Bounds on the spin states of ions of spin 1/2 and 3/2 joined by a ligand at 150°

The cluster has six orbitals and eight electrons, with model parameters in eV:
- ion A: orbital d₁ at ε = 1; U = 3
- ligand L: orbitals x and y at ε = −8; U = 4, J = 0.8
- ion B: orbitals d₁, d₂ and d₃ at ε = −3; U = 3, J = 0.5
Each atom has Σ εᵢnᵢ + U Σ nᵢ↑nᵢ↓, plus Kanamori's (U − 5J/2)nᵢnⱼ − 2J Sᵢ·Sⱼ + J(c†ᵢ↑c†ᵢ↓cⱼ↓cⱼ↑ + h.c.) for each pair of its orbitals. The hopping −t Σσ (c†ᵢσ cⱼσ + h.c.) has t = 0.58 for A(d₁)–L(x); t = −0.58 for B(d₁)–L(x); t = 0.16 for A(d₁)–L(y) and B(d₁)–L(y).

E(S) is this finite model's lowest energy with total spin S, measured from −19.5 eV, the rounded minimum without hopping. Which spin is lowest, and how much of the Hilbert space does a proof need?

Bounds are rounded outwards (lower ones down, upper ones up, after a tiny safety margin that can shift even round values). Unless stated otherwise, differences and percentages come from the printed numbers.

Write n(s) for an atom with n electrons and spin s. The atomic multiplets used below are
- A: 0(0) at 0; 1(1/2) at 1; 2(0) at 5
- L: 2(1) at −14.4; 2(0) at −12.8 and −11.2; 3(1/2) at −16; 4(0) at −16
- B: 2(1) at −4.5; 3(3/2) at −4.5; 3(1/2) at −3; 4(1) at −0.5; 4(0) at 0.5

Sort the states of spin S into classes by the multiplet on each atom. If a state's parts have lengths xₖ, then ⟨H⟩ ≥ Σ fₖxₖ² − 2Σ τₖₗxₖxₗ, where fₖ is class k's atomic energy and τₖₗ, for l < k, is the norm of the hopping between two classes. So this comparison matrix's lowest eigenvalue bounds E(S) from below. H also conserves the parity of the electron count in each of {A(d₁), L(x), L(y), B(d₁)}, B(d₂) and B(d₃), so each parity sector can have its own matrix, and E(S) is at least the least of their bounds. Numerically a lowest state lies in (even, odd, odd) for S = 1 and 2. There the matrix has 12 classes for S = 1 and four classes for S = 2.

class | A L B | f | τ to earlier rows, S = 1 | τ to earlier rows, S = 2 | x² at the bound, S = 1 | true weight
1 | 1(1/2) 4(0) 3(3/2) | 0 | – | – | 0.943 | 0.955
2 | 1(1/2) 4(0) 3(1/2) | 1.5 | – | no such state | 0.004 | <10⁻⁵
3 | 0(0) 4(0) 4(1) | 3 | – | no such state | 0.002 | 0.0008
4 | 1(1/2) 3(1/2) 4(1) | 4 | 0.602 to 1, 0.602 to 2, 0.851 to 3 | 0.602 to 1 | 0.027 | 0.022
5 | 2(0) 3(1/2) 3(3/2) | 4 | 0.602 to 1 | 0.602 to 1 | 0.022 | 0.021
6 | 2(0) 4(0) 2(1) | 4 | 0.695 to 5 | no such state | 0.0007 | 0.0005
7 | 1(1/2) 3(1/2) 4(0) | 5 | 0.602 to 2 | no such state | 0.00006 | <10⁻⁵
8 | 2(0) 3(1/2) 3(1/2) | 5.5 | 0.602 to 2, 0.491 to 6 | no such state | 0.0002 | 0.00001
9 | 2(0) 2(1) 4(1) | 9.6 | 0.602 to 4, 0.347 to 5, 0.491 to 8 | 0.602 to 4, 0.602 to 5 | 0.0003 | 0.00003
10 | 2(0) 2(1) 4(0) | 10.6 | 0.602 to 7, 0.602 to 8 | no such state | <10⁻⁵ | <10⁻⁵
11 | 2(0) 2(0) 4(1) | 11.2 | 0.602 to 4, 0.491 to 5, 0.347 to 8 | no such state | 0.0002 | 0.0002
12 | 2(0) 2(0) 4(1) | 12.8 | 0.602 to 4, 0.491 to 5, 0.347 to 8 | no such state | 0.0002 | 0.0001

With their entries unrounded, the matrices' lowest eigenvalues are at least −0.1936 and −0.1765. Next, keep all states below a cut in f. Alone they give an upper bound. Keeping their coupling to the rest, whose own block is replaced by floors from its comparison matrix, gives a lower bound. For S = 1 the cuts keep 1, 9, 49, 66 and 96 of 105 states. The last row is a verified diagonalization, and the others took 0.2 s in all.

method | E(1) | E(2)
classes by charge alone | ≥ −0.2795 | ≥ −0.1772
classes by multiplet | ≥ −0.1996 | ≥ −0.1772
classes by multiplet and parity | ≥ −0.1936 | ≥ −0.1765
cut at 1 eV | [−0.194, 0.001] | [−0.177, 0.001]
cut at 3 eV | [−0.194, 0.001] | [−0.177, 0.001]
cut at 6 eV | [−0.1810, −0.1776] | [−0.1743, −0.1734]
cut at 10 eV | [−0.1810, −0.1778] | [−0.1743, −0.1742]
cut at 16 eV | [−0.1810, −0.1809] | [−0.1743, −0.1742]
all states | [−0.18096, −0.18095] | [−0.17427, −0.17426]

For S = 1 the multiplet bound in the sector shown misses the last row's upper end by 0.01265 eV, or 7.0% of |E(1)|, which measures the gain from hopping. Making the true state's couplings between classes all negative accounts for <0.1% of the unrounded slack; that part is interference around loops of classes. The ground state is a triplet, as the same diagonalization puts the spins not shown at or above 1.267 eV, and the quintet is 6.68 to 6.70 meV higher. Given its upper bound, the rows down to classes by charge alone already exclude the other spin shown.

With every hopping scaled, the bound by multiplet and parity and a numerical eigenvector give these brackets.

factor | E(1) | E(2) | width/|E(1)|
0.25 | [−0.01136, −0.01131] | [−0.01130, −0.01128] | 0.44%
0.5 | [−0.04602, −0.04524] | [−0.04496, −0.04480] | 1.7%
1.5 | [−0.472, −0.406] | [−0.3858, −0.3760] | 16%
2 | [−0.912, −0.721] | [−0.662, −0.635] | 26%